Onsager's bound for 40 line charges in a quartic trap

40 classical line charges (or point vortices) move in a plane, each of charge q = 1. A pair at distance r has the energy −qq′ ln r, and the trap gives each particle ρ⁴/4 − ρ²/2, where ρ is its distance from the centre. Enclose the lowest energy E₀.

Bounds are rounded outwards (lower ones down, upper ones up). Gaps come from the printed bounds.

Onsager's idea is to smear each charge over a disc of radius a. By Newton's theorem that can only lower the repulsions, and it adds the self-energy q²(1/8 − ½ ln a). The result is a charged fluid, whose energy is convex in its density, so it can't lie below the fluid's equilibrium.

Averaging over the disc takes ρ² to ρ² + (1/2)a² and ρ⁴ to ρ⁴ + 2a²ρ² + (1/3)a⁴. With a = 0.34 (the best in a scan by steps of 0.01), a disc in the well W = ρ⁴/4 − 1.1156ρ²/2 thus has the true trap energy minus 0.031127. In equilibrium Gauss's law puts the charge y = ρW′ = ρ⁴ − 1.1156ρ² within ρ, so the fluid runs from ρ = 1.0562 to R = 2.6281, where y = 40. Its energy ∫ (−y ln ρ + W) dy is the rise of 0.1875ρ⁸ − 0.650767ρ⁶ + 0.466711ρ⁴ between them, less 800 ln R, which is −538.425 with the unrounded edges and coefficients. Correcting 40 trap energies, and removing 40 self-energies of 0.66440, gives E₀ ≥ −563.756. These other radii do worse:
a | coefficient of ρ²/2 | inner edge | outer edge | self-energy | lower bound
0.04 | −1.0016 | 1.001 | 2.616 | 1.7344 | −596.88
0.14 | −1.0196 | 1.01 | 2.618 | 1.1081 | −573.35
0.24 | −1.0576 | 1.028 | 2.622 | 0.8386 | −565.80
0.44 | −1.1936 | 1.093 | 2.636 | 0.5355 | −565.22
0.54 | −1.2916 | 1.136 | 2.646 | 0.4331 | −569.42
0.74 | −1.5476 | 1.244 | 2.673 | 0.2756 | −584.73

The best of 300 numerical descents gives −563.756 ≤ E₀ ≤ −562.898. Its particles lie at these ρ:
fluid | crystal | 2a | median distance to the nearest particle
1.06–2.63 | 14 at 1.76, 26 at 2.37–2.40 | 0.68 | 0.57

Overlapping discs account for 5.2% of the gap (uncertified, from unrounded values): 42 pairs within 0.68, the closest at 0.56. The rest is the smeared crystal's energy above the fluid's. Relative to Σq² = 40, the gap is 2.1%.